Forces and potentials from energy bounds for ¹A₁, ³B₂ and ¹B₂ in Li₂He⁶⁺ (isosceles triangle with apex angle 90°, R = 1.5 bohr)

Two electrons move in the continuum around fixed nuclei: Li(1) and Li(2) are each a distance R from He, at an angle of 90°, where R = 1.5. In atomic units Ĥ = h₁ + h₂ + 1/r₁₂, with h = −∇²/2 − 3/r_Li(1) − 2/r_He − 3/r_Li(2). Energies omit the nuclear repulsion, 2·6/1.5 + 9/2.121 ≈ 12.243. The point group is C2v, with Li(1) at (0, 1.06, −0.27), He at (0, 0, 0.80) and Li(2) at (0, −1.06, −0.27). In each of the sectors ¹A₁ (totally symmetric), ³B₂ (transforming like y) and ¹B₂, the levels are E₀ ≤ E₁ ≤ …, with each multiplet counted once. What does an enclosure of E₀ prove about the exact state?

Bounds are rounded outwards (lower ones and ρ down, upper ones up), and the factor 2λ + 2c − s is rounded up. Relative widths come from the printed numbers.

Certified lower bounds on the levels of h include −7.470 (1a₁), −7.219 (1b₂), −5.715 (2a₁) and −3.966 (3a₁). Their sums bound the levels of Ĥ, as the repulsion is positive. Bazley's projection, 1/r₁₂ ≥ (Q r₁₂ Q)⁻¹ with Q spanned by the pairs of 40 orbitals, restores part of it:

sector | some low configurations without repulsion | Bazley's E₀ ≥ | Bazley's E₁ ≥
¹A₁ | (1a₁)² −14.940, (1b₂)² −14.438, 1a₁ 2a₁ −13.185 | −14.237 | −13.175
³B₂ | 1a₁ 1b₂ −14.689, 1b₂ 2a₁ −12.934, 1b₂ 3a₁ −11.185 | −14.176 | −12.277
¹B₂ | 1a₁ 1b₂ −14.689, 1b₂ 2a₁ −12.934, 1b₂ 3a₁ −11.185 | −13.241 | −12.078

A normalized ψ of K correlated Gaussians has λ = ⟨Ĥ⟩ and r = (Ĥ − λ)ψ. Even with half its kinetic energy, h is certified to stay above −14. So with T the electrons' kinetic energy and any s > 0, Ĥ + c ≥ (T + s)/2 for c = 28 + s/2. Given ρ ≤ E₁ and μ ≥ ⟨r|(Ĥ + c)⁻¹|r⟩, the weighted Temple inequality bounds λ − E₀ by ε = μ(ρ + c)/(ρ − λ). Where Bazley's bound on E₀ is closer, ε is the distance to that. The part χ of ψ orthogonal to the exact state lies above ρ and has ⟨χ|Ĥ − E₀|χ⟩ ≤ ε, so ‖χ‖² ≤ b = ε/(ρ − λ) and ⟨χ|T|χ⟩ ≤ τ = 2ε + (2λ + 2c − s)b. By hydrogen's inequality ⟨χ|1/r|χ⟩ ≤ ‖χ‖‖∇χ‖, its 1/r₁₂ is at most √(bτ), and its Σ1/r over both electrons twice that. For an operator A ≥ 0, √⟨A⟩ obeys the triangle inequality, so the exact mean lies between the two values (√⟨ψ|A|ψ⟩ ± √⟨χ|A|χ⟩)², once the larger is divided by 1 − b. Each step is rounded outwards, with μ covering the rounding of λ, and each ± has one more unit in its last digit for the rounding of the root before it.

¹A₁ has ρ = −13.175, s = 5 and c = 30.5. Some smaller bases give:

K | λ | μ | ε | b | τ | √(T in ψ) ± √τ | exact T
32 | −14.2033 | 0.00234 | 0.0337 | 0.0328 | 0.973 | 2.855 ± 0.988 | [3, 16]
64 | −14.20426 | 0.000268 | 0.00452 | 0.00440 | 0.131 | 2.855 ± 0.363 | [6.2, 10.5]
128 | −14.204360 | 3.00×10⁻⁵ | 0.000505 | 0.000491 | 0.0146 | 2.855 ± 0.122 | [7.4, 8.9]

At K = 256 (82 s), λ = −14.2043695 and μ = 3.83×10⁻⁶. Rounding up, ε = 0.0000645, b = 0.0000645/1.0293695 = 6.27×10⁻⁵, τ = 2·0.0000645 + 27.60·6.27×10⁻⁵ = 0.00186 and √(bτ) = 0.000342.

A | mean in ψ | its root ± √(bound in χ) | exact mean | relative width
T | 8.14983 | 2.8548 ± 0.0433 | [7.90, 8.40] | 6.1%
1/r₁₂ | 0.56223 | 0.7498 ± 0.0186 | [0.534, 0.591] | 10%
Σ1/r_Li(1) | 3.30317 | 1.8175 ± 0.0263 | [3.20, 3.40] | 6.1%
Σ1/r_He | 1.54870 | 1.2445 ± 0.0263 | [1.48, 1.62] | 9.0%

³B₂ has ρ = −12.277, s = 5 and c = 30.5. Some smaller bases give:

K | λ | μ | ε | b | τ | √(T in ψ) ± √τ | exact T
32 | −14.14531 | 0.000865 | 0.00844 | 0.00452 | 0.143 | 2.945 ± 0.380 | [6.5, 11.2]
64 | −14.145644 | 8.42×10⁻⁵ | 0.000822 | 0.000440 | 0.0139 | 2.945 ± 0.119 | [7.9, 9.4]
128 | −14.1456733 | 9.78×10⁻⁶ | 0.0000954 | 5.11×10⁻⁵ | 0.00161 | 2.9452 ± 0.0403 | [8.43, 8.92]

At K = 256 (77 s), λ = −14.1456763 and μ = 1.72×10⁻⁶. Rounding up, ε = 0.0000168, b = 0.0000168/1.8686763 = 9.00×10⁻⁶, τ = 2·0.0000168 + 27.71·9.00×10⁻⁶ = 0.000283 and √(bτ) = 5.05×10⁻⁵.

A | mean in ψ | its root ± √(bound in χ) | exact mean | relative width
T | 8.67396 | 2.9452 ± 0.0170 | [8.57, 8.78] | 2.4%
1/r₁₂ | 0.509037 | 0.71347 ± 0.00712 | [0.498, 0.520] | 4.3%
Σ1/r_Li(1) | 3.39538 | 1.8427 ± 0.0102 | [3.358, 3.434] | 2.2%
Σ1/r_He | 1.47819 | 1.2158 ± 0.0102 | [1.453, 1.504] | 3.5%

¹B₂ has ρ = −12.078, s = 5 and c = 30.5. Some smaller bases give:

K | λ | μ | ε | b | τ | √(T in ψ) ± √τ | exact T
32 | −13.1188 | 0.00394 | 0.0698 | 0.0671 | 2.14 | 2.63 ± 1.48 | [1, 19]
64 | −13.12034 | 0.000424 | 0.00750 | 0.00720 | 0.230 | 2.631 ± 0.481 | [4.6, 9.8]
128 | −13.120500 | 4.62×10⁻⁵ | 0.000817 | 0.000784 | 0.0250 | 2.631 ± 0.160 | [6.1, 7.8]

At K = 256 (82 s), λ = −13.1205156 and μ = 5.62×10⁻⁶. Rounding up, ε = 0.0000994, b = 0.0000994/1.0425156 = 9.54×10⁻⁵, τ = 2·0.0000994 + 29.76·9.54×10⁻⁵ = 0.00304 and √(bτ) = 0.000539.

A | mean in ψ | its root ± √(bound in χ) | exact mean | relative width
T | 6.92104 | 2.6308 ± 0.0553 | [6.63, 7.22] | 8.5%
1/r₁₂ | 1.29919 | 1.1398 ± 0.0234 | [1.24, 1.36] | 9.2%
Σ1/r_Li(1) | 2.93821 | 1.7141 ± 0.0330 | [2.82, 3.06] | 8.2%
Σ1/r_He | 1.85576 | 1.3623 ± 0.0330 | [1.76, 1.95] | 10%

The total energy E is E₀ ∈ [λ − ε, λ] plus the centres' own [12.2426, 12.2427]. The virial theorem gives the force on a uniform stretch, −R dE/dR = E + ⟨T⟩:

state | E | E + ⟨T⟩ | dE/dR | the frame tends to
¹A₁ | [−1.9619, −1.9616] | [5.9381, 6.4384] | [−4.30, −3.95] | expand
³B₂ | [−1.9031, −1.9029] | [6.6669, 6.8771] | [−4.59, −4.44] | expand
¹B₂ | [−0.8781, −0.8778] | [5.7519, 6.3422] | [−4.23, −3.83] | expand

The exact means are ordered (with overlapping ones in braces) as follows.
T: ¹B₂ < ¹A₁ < ³B₂
1/r₁₂: ³B₂ < ¹A₁ < ¹B₂
Σ1/r_Li(1): ¹B₂ < {¹A₁, ³B₂}
Σ1/r_He: {³B₂, ¹A₁} < ¹B₂